Free energy of the lattice gas on the square lattice with two types of bond

The infinite square lattice has a site at each integer (x,y). Sites that differ by (1,0) share a bond of type 1, and those that differ by (0,1) share a bond of type 2. Each site holds n = 0 or 1 particles. The Boltzmann weight has a factor 2^(nᵢnⱼ) for each bond of type 1 and (1/2)^(nᵢnⱼ) for each bond of type 2. Bound κ = lim Z^(1/N), where Z sums these weights on a rectangle of N sites with free boundaries. The free energy per site is −kT ln κ.

Bounds are rounded outwards (lower ones down, upper ones up). Gaps and percentages come from the printed numbers.

Let λₙ and μₙ be the growth factors of Z per row on an open strip and on a cylinder, with rows of n sites along x. Building Z column by column instead uses a matrix S that is symmetric, because the weights are mirror symmetric. It is also positive semidefinite, by Schur's product theorem, since the matrix of weights along a bond of a row is. Rayleigh's principle for S, with half of a strip as trial vector, gives κ^(n−m) ≥ λₙ/λₘ for any m < n, and tr Sⁿ gives κⁿ ≤ μₙ (Calkin–Wilf).

Each growth factor is the top eigenvalue of a transfer matrix T. Rows equivalent under spatial symmetry form one class. Entry (i, j) sums the weights of all rows of class j that can follow one of class i.

Strip of 1, on 0, 1: 2T = [2 2; 2 1], so λ₁ = (3 + √17)/4 ≈ 1.7808.
Strip of 2, on 00, 01, 11: 2T = [2 4 4; 2 3 2; 2 2 1] has the characteristic factor x³ − 6x² − 9x + 2, so λ₂ ≈ 3.6049.
Cylinder of 2, joined both ways round, on 00, 01, 11: 2T = [2 4 8; 2 3 4; 2 2 2] has the characteristic factor x² − 9x + 2, so μ₂ = (9 + √73)/4 ≈ 4.3860.
Strip of 3, on 000, 001, 010, 011, 101, 111: 4T = [4 8 4 16 4 16; 4 6 4 12 2 8; 4 8 2 8 4 8; 4 6 2 6 2 4; 4 4 4 8 1 4; 4 4 2 4 1 2] maps (53, 39, 37, 28, 29, 21) to (1572, 1156, 1106, 830, 853, 625), so 853/29 ≤ 4λ₃ ≤ 1106/37. Numerically, λ₃ ≈ 7.4186.
Cylinder of 3, on 000, 001, 011, 111: 2T = [2 6 12 16; 2 5 8 8; 2 4 5 4; 2 3 3 2] maps (45, 31, 22, 16) to (796, 549, 388, 281), so 281/16 ≤ 2μ₃ ≤ 549/31. Numerically, μ₃ ≈ 8.8267.
Strip of 4, on 0000, 0001, 0010, 0011, 0101, 0110, 0111, 1001, 1011, 1111: 4T = [4 8 8 16 8 8 32 4 16 32; 4 6 8 12 6 8 24 2 8 16; 4 8 6 12 6 4 16 4 12 16; 4 6 6 10 4 4 12 2 6 8; 4 6 6 8 5 4 12 2 6 8; 4 8 4 8 4 2 8 4 8 8; 4 6 4 6 3 2 6 2 4 4; 4 4 8 8 4 8 16 1 4 8; 4 4 6 6 3 4 8 1 3 4; 4 4 4 4 2 2 4 1 2 2] maps (46, 34, 32, 24, 24, 23, 17, 25, 18, 13) to (2820, 2070, 1968, 1474, 1450, 1402, 1054, 1521, 1087, 793), so 1087/18 ≤ 4λ₄ ≤ 1054/17. Numerically, λ₄ ≈ 15.297.
Cylinder of 4, on 0000, 0001, 0011, 0101, 0111, 1111: 4T = [4 16 32 8 64 64; 4 14 24 6 40 32; 4 12 18 4 24 16; 4 12 16 5 24 16; 4 10 12 3 14 8; 4 8 8 2 8 4] maps (52, 36, 25, 25, 18, 13) to (3768, 2598, 1830, 1805, 1299, 942), so 2598/36 ≤ 4μ₄ ≤ 1830/25. Numerically, μ₄ ≈ 18.119.
Cylinder of 5, on 00000, 00001, 00011, 00101, 00111, 01011, 01111, 11111: 4T = [4 20 40 20 80 40 160 128; 4 18 32 16 56 28 96 64; 4 16 26 12 40 18 56 32; 4 16 24 13 36 20 56 32; 4 14 20 9 26 12 32 16; 4 14 18 10 24 13 32 16; 4 12 14 7 16 8 18 8; 4 10 10 5 10 5 10 4] maps (29, 20, 14, 14, 10, 10, 7, 5) to (4316, 2980, 2100, 2066, 1486, 1462, 1056, 766), so 1462/10 ≤ 4μ₅ ≤ 766/5. Numerically, μ₅ ≈ 37.337.

Each eigenvalue lies between a Rayleigh quotient and the largest ratio (Tv)ᵢ/vᵢ of a positive vector (Collatz–Wielandt), and what follows uses those enclosures unrounded, or the exact values. The table takes the best m, and gives the least gap so far in ln κ over the estimated entropy, Δ ≈ 0.661 per site.
n | m | κ ≥ | κ ≤ | gap/Δ | time
2 | 1 | 2.0243 | 2.0943 | 5.1% | <0.01 s
3 | 2 | 2.0579 | 2.0667 | 0.65% | <0.01 s
4 | 3 | 2.0619 | 2.0632 | 0.095% | <0.01 s
5 | 4 | 2.06249 | 2.06267 | 0.013% | <0.01 s
6 | 5 | 2.062551 | 2.062578 | 0.0020% | <0.01 s
7 | 6 | 2.0625584 | 2.0625629 | 0.00033% | <0.01 s
8 | 7 | 2.06255928 | 2.06256009 | 5.9×10⁻⁵% | <0.01 s
9 | 8 | 2.06255939 | 2.06255955 | 1.2×10⁻⁵% | <0.01 s
10 | 9 | 2.062559409 | 2.062559439 | 2.2×10⁻⁶% | 0.01 s
11 | 10 | 2.0625594109 | 2.0625594170 | 4.5×10⁻⁷% | 0.03 s

In ln κ, the row n = 4 lies 0.048% of Δ below the best lower bound and 0.047% above the best upper one, whereas the naive λ₄^(1/4) = 1.978 lies 6.3% below the lower. Strips and cylinders with rows along y give 2.0625581 ≤ κ ≤ 2.0625595 up to n = 10.

Altogether 0.7239476440 ≤ ln κ ≤ 0.7239476471. Averaging each interaction independently, like Pauling, gives κ ≈ 2 × 5/4 × 7/8 = 2.1875, whose logarithm lies 8.9% of Δ above the upper bound.